Grand potential of free fermions on a two-dimensional net with coordination 2, 4 and 5 at T = 1

The infinite net has sites A, B, C and D in each cell (r₁,r₂). The bonds are A–B, A–C(−1,0), B–B(0,1), B–D, B–D(0,−1), C–C(0,1), C–D, C–D(0,−1) and their translates, where a bare letter means cell 0. Spinless fermions hop with the one-particle matrix h, whose elements are −1 on every bond, at zero chemical potential. With Boltzmann's constant 1, bound W = −T ln 2 − Ω, where Ω is the grand potential per site.

Bounds are rounded outwards (lower ones down, upper ones up), and the gaps between them come from the printed numbers.

Over h's eigenvalues ε, Ω = ⟨ε⟩/2 − T⟨ln 2cosh(ε/2T)⟩. So W is the mean of g(x) = ln cosh((1/2)√x) over the spectrum of x = h². As a sum of T ln(1 + x/ν²) over Matsubara frequencies ν, g has derivatives of alternating sign. The absolute entries of h map the site weights (1, 2, 2, 2) to (4, 9, 9, 8), at most 9/2 times as much, so x ≤ 81/4.

Summing the squares in a row of hᵏ gives the diagonal of h²ᵏ.
At A, h²: 2×1² = 2; h⁴: 2² + 8×1² = 12; h⁶: 2×6² + 4×2² + 20×1² = 108; h⁸: 12² + 4×11² + 4×10² + 8×4² + 4×3² + 14×2² + 12×1² = 1260.
At B and C, h²: 5×1² = 5; h⁴: 5² + 2² + 13×1² = 42; h⁶: 4×9² + 6² + 4×4² + 2×3² + 7×2² + 12×1² = 482; h⁸: 42² + 28² + 2×21² + 4×19² + 2×17² + 2×15² + 12² + 2×11² + 2×8² + 2×5² + 4×4² + 6×3² + 12×2² + 10×1² = 6642.
At D, h²: 4×1² = 4; h⁴: 4² + 2×2² + 12×1² = 36; h⁶: 4×9² + 3×4² + 4×3² + 2×2² + 16×1² = 432; h⁸: 36² + 2×24² + 4×21² + 4×17² + 4×10² + 2×8² + 4×5² + 4×3² + 12×2² + 12×1² = 6092.

For k = 0, 1, …, the moments mₖ = ⟨xᵏ⟩ begin 1, 4, 33, 376, 5159, 77924, 1235862, 20133264. The means of (81/4 − x)xᵏ begin 65/4, 48, 1169/4, 2455, 106183/4, 342099.

A Gauss, Radau or Lobatto rule replaces the spectrum by a few weighted nodes with the same moments up to order K, fixing none, one or both ends of x's range as nodes. The others are the roots of a polynomial that is orthogonal under the weight which vanishes at those ends. The rule integrates a Hermite interpolant of g, whose remainder has one sign, so rules with a node at 0 give lower bounds and the others upper bounds.
K = 1: Lobatto gives (65/81) g(0) + (16/81) g(81/4), so W ≥ 0.309.
   Gauss gives g(4), so W ≤ 0.434.
K = 2: Radau gives (17/33) g(0) + (16/33) g(33/4), so W ≥ 0.386.
   Radau gives 0.9395 g(192/65) + (272/4497) g(81/4) ≈ 0.311 + 0.095, so W ≤ 0.406.
K = 3: Lobatto gives 0.41315 g(0) + 0.55670 g(1169/192) + 0.030149 g(81/4) ≈ 0 + 0.34626 + 0.04727, so W ≥ 0.3935.
   Gauss, from the roots of 17x² − 244x + 415, gives 0.80515 g(1.9717) + 0.19485 g(12.381) ≈ 0.18400 + 0.21344, so W ≤ 0.3975.
K = 4: Radau, from the roots of 415x² − 8228x + 28871, gives 0.33438 g(0) + 0.57531 g(4.5556) + 0.0903096 g(15.2709) ≈ 0 + 0.27953 + 0.11565, so W ≥ 0.39518.
   Radau, from the roots of 39121x² − 413852x + 518879, gives 0.69545 g(1.4535) + 0.28567 g(9.1253) + 0.018882 g(81/4) ≈ 0.11937 + 0.24707 + 0.02961, so W ≤ 0.39605.
K = 5: Lobatto, from the roots of 518879x² − 8907556x + 27695527, gives 0.3105 g(0) + 0.56544 g(4.0779) + 0.114266 g(13.0890) + 0.009805 g(81/4) ≈ 0 + 0.24946 + 0.13052 + 0.01537, so W ≥ 0.39535.
   Gauss, from the roots of 1609x³ − 36992x² + 185009x − 124284, gives 0.51726 g(0.79325) + 0.41540 g(6.0188) + 0.067341 g(16.179) ≈ 0.04968 + 0.25590 + 0.08995, so W ≤ 0.39553.

Gaps are relative to the last row's midpoint, W ≈ 0.395, and K = 9 is skipped.
K | W ≥ | W ≤ | gap/W
6 | 0.395443 | 0.395480 | 0.0094%
7 | 0.3954545 | 0.3954632 | 0.0022%
8 | 0.3954586 | 0.3954607 | 0.00053%
10 | 0.39545946 | 0.39545958 | 3.0×10⁻⁵%
These rules and 20 exact moments took 0.1 s. The high-temperature series begins 1/2 − 11/64 + 47/360 − 12529/92160 ≈ 0.3227. Over a range of T, K = 8 gives:
T | W ≥ | W ≤
4 | 0.122434 | 0.122435
2 | 0.231777 | 0.231778
1 | 0.395458 | 0.395461
1/2 | 0.56825 | 0.56866
1/4 | 0.6911 | 0.6972

The derivatives of ½√x tanh(√x/2T) and of √x alternate too. At K = 10, the first gives the energy −0.6553209 ≤ ⟨H − μN⟩ ≤ −0.6553193 per site, hence for the entropy s = (⟨H − μN⟩ − Ω)/T, 0.4332857 ≤ s ≤ 0.4332875. The second gives −0.859 ≤ Ω ≤ −0.832 at T = 0.